The spinless Salpeter equation for two quarks of mass 0.5 GeV in a string-breaking potential

In the continuum in three dimensions (ħ = c = 1, r in GeV⁻¹), H = 2√(p² + 0.25) + V(r), with V = −0.5/r + 4(1 − e^(−0.05r)). Bound the lowest level E for ℓ = 0, 1 and 2. Gaps are relative to the binding energy below 5.

Bounds are rounded outwards (lower ones down, upper ones up). Gaps and other percentages come from the printed numbers.

Two local substitutes for the root give lower bounds. One is Herbst's inequality, which in the sector ℓ is |p| ≥ C/r with C = 2Γ(ℓ/2 + 1)²/Γ(ℓ/2 + ½)². It's applied after √(p² + 0.25) ≥ s|p| + 0.5√(1 − s²) for any s in [0, 1]. The other uses that the square root is operator monotone: for any φ(r), 0.25 + p² ≥ M = 0.25 + φ′ + (2ℓ + 2)φ/r − φ², so H ≥ V + 2√M if M ≥ 0. From above, the root lies below each tangent (0.25 + p² + μ²)/(2μ), which gives a Schrödinger operator, and Ritz's method can take it exactly in momentum space. All bounds are proved in interval arithmetic. Brackets show the gap to the best bound on the other side.

For ℓ = 0, where the binding energy is about 3.36 (uncertified):
- With C = 2/π and s = 0.68, V + 1.36C/r ≥ 0.531, with its minimum at r ≈ 1.4, and the mass adds about 0.733, so E ≥ 1.26 (11%).
- φ = 0.5/r gives M = 0.25/r² + 0.25 and E ≥ 1.10 (16%), tightest at r ≈ 1.0.
- φ = 0.233/r + 0.5r/√(4 + r²) gives M = 0.178711/r² + 0.25 + 1.267/√(4 + r²) − 0.25r²/(4 + r²) − 0.5r²/(4 + r²)^(3/2) and E ≥ 1.575 (1.8%), tightest at r ≈ 0.64 and 2.7.
- φ = 0.19/r + 0.5r/√(4 + r²) − 0.5e^(−5r) gives M = 0.1539/r² + 0.25 + 1.31/√(4 + r²) − 0.25r²/(4 + r²) − 0.5r²/(4 + r²)^(3/2) − 0.81e^(−5r)/r + 2.5e^(−5r) + 0.5r e^(−5r)/√(4 + r²) − 0.25e^(−10r) and E ≥ 1.589 (1.4%), tightest at r ≈ 0.60 and 2.7.
- The best φ solves a Klein–Gordon problem: a validated node count shows 0.25 + p² ≥ max(1.618 − V, 0)²/4, so E ≥ 1.618 (0.55%).
- The nonrelativistic tangent μ = 0.5 adds 1 to the level of p²/0.5 + V, at most 0.7459, so E ≤ 1.746 (3.8%).
- The tangent μ = 0.71 adds about 1.0621 to the level of p²/0.71 + V, at most 0.6190, so E ≤ 1.682 (1.9%).
- The radial function e^(−0.58r) has ⟨V⟩ ≈ 0.1857 and ⟨p²⟩ = 0.3364, so Jensen's inequality would put its kinetic term below 1.5316. Its momentum density, ∝ p²/(p² + 0.3364)⁴, gives about 1.4543, so E ≤ 1.640 (0.65%).
- Polynomials of 4, 6 and 8 terms times e^(−1.2r) give E ≤ 1.63756, 1.63649 and 1.63641 (1.1 s).
So 1.618 ≤ E ≤ 1.63641, a gap of 0.55%. The last Ritz step gained 0.43% of that.

For ℓ = 1, where the binding energy is about 2.91 (uncertified):
- With C = π/2 and s = 0.71, V + 1.42C/r ≥ 1.132, with its minimum at r ≈ 3.2, and the mass adds about 0.704, so E ≥ 1.83 (9.0%).
- φ = 1.5/r gives M = 2.25/r² + 0.25 and E ≥ 1.80 (10%), tightest at r ≈ 3.1.
- φ = 0.3/r + 0.168r e^(−0.1r) gives M = 0.81/r² + 0.25 + 0.7392e^(−0.1r) − 0.0168r e^(−0.1r) − 0.028224r²e^(−0.2r) and E ≥ 2.075 (0.54%), tightest at r ≈ 2.7.
- φ = 0.068/r + 0.133r e^(−0.1r) + 0.14853r/√(1 + r²) gives M = 0.199376/r² + 0.25 + 0.646912e^(−0.1r) − 0.0133r e^(−0.1r) − 0.017689r²e^(−0.2r) + 0.72244992/√(1 + r²) − 0.03950898r²e^(−0.1r)/√(1 + r²) − 0.0220611609r²/(1 + r²) − 0.14853r²/(1 + r²)^(3/2) and E ≥ 2.0844 (0.22%), tightest at r ≈ 2.5 and 5.1.
- The best φ gives E ≥ 2.0856 (0.18%).
- The nonrelativistic tangent μ = 0.5 adds 1 to the level of p²/0.5 + V, at most 1.20747, so E ≤ 2.2075 (4.2%).
- The tangent μ = 0.74 adds about 1.07784 to the level of p²/0.74 + V, at most 1.04163, so E ≤ 2.1195 (1.2%).
- The radial function r e^(−0.6r) has ⟨V⟩ ≈ 0.58851 and ⟨p²⟩ = 0.36, so Jensen's inequality would put its kinetic term below 1.56205. Its momentum density, ∝ p⁴/(p² + 0.36)⁶, gives about 1.51040, so E ≤ 2.0990 (0.46%).
- Polynomials of 4, 6 and 8 terms times r e^(−r) give E ≤ 2.090783, 2.090775 and 2.090774 (1.1 s).
So 2.0856 ≤ E ≤ 2.090774, a gap of 0.18%. The last Ritz step gained under 0.1% of that.

For ℓ = 2, where the binding energy is about 2.59 (uncertified):
- With C = 8/π and s = 0.75, V + 1.5C/r ≥ 1.543, with its minimum at r ≈ 4.6, and the mass adds about 0.661, so E ≥ 2.20 (8.0%).
- φ = 2.5/r gives M = 6.25/r² + 0.25 and E ≥ 2.18 (8.8%), tightest at r ≈ 4.5.
- φ = 0.18/r + 0.1726r e^(−0.1r) gives M = 0.8676/r² + 0.25 + 1.146064e^(−0.1r) − 0.01726r e^(−0.1r) − 0.02979076r²e^(−0.2r) and E ≥ 2.3999 (0.31%), tightest at r ≈ 2.7 and 6.3.
- φ = 0.16/r + 0.093r e^(−0.1r) + 0.4975r/(5 + r) gives M = 0.7744/r² + 0.25 + 0.62124e^(−0.1r) − 0.0093r e^(−0.1r) − 0.008649r²e^(−0.2r) + 3.3233/(5 + r) − 0.092535r²e^(−0.1r)/(5 + r) − 0.4975r/(5 + r)² − 0.24750625r²/(5 + r)² and E ≥ 2.4033 (0.18%), tightest at r ≈ 3.3 and 6.5.
- The best φ gives E ≥ 2.4045 (0.13%).
- The nonrelativistic tangent μ = 0.5 adds 1 to the level of p²/0.5 + V, at most 1.54858, so E ≤ 2.5486 (5.6%).
- The tangent μ = 0.78 adds about 1.10051 to the level of p²/0.78 + V, at most 1.33258, so E ≤ 2.4331 (1.1%).
- The radial function r² e^(−0.64r) has ⟨V⟩ ≈ 0.83441 and ⟨p²⟩ = 0.4096, so Jensen's inequality would put its kinetic term below 1.62432. Its momentum density, ∝ p⁶/(p² + 0.4096)⁸, gives about 1.58141, so E ≤ 2.4159 (0.44%).
- Polynomials of 4, 6 and 8 terms times r² e^(−r) give E ≤ 2.407929, 2.407926 and 2.407926 (1.2 s).
So 2.4045 ≤ E ≤ 2.407926, a gap of 0.13%. The last Ritz step gained under 0.1% of that.

The step from ℓ = 0 to ℓ = 1 is therefore between 0.449 and 0.473 GeV.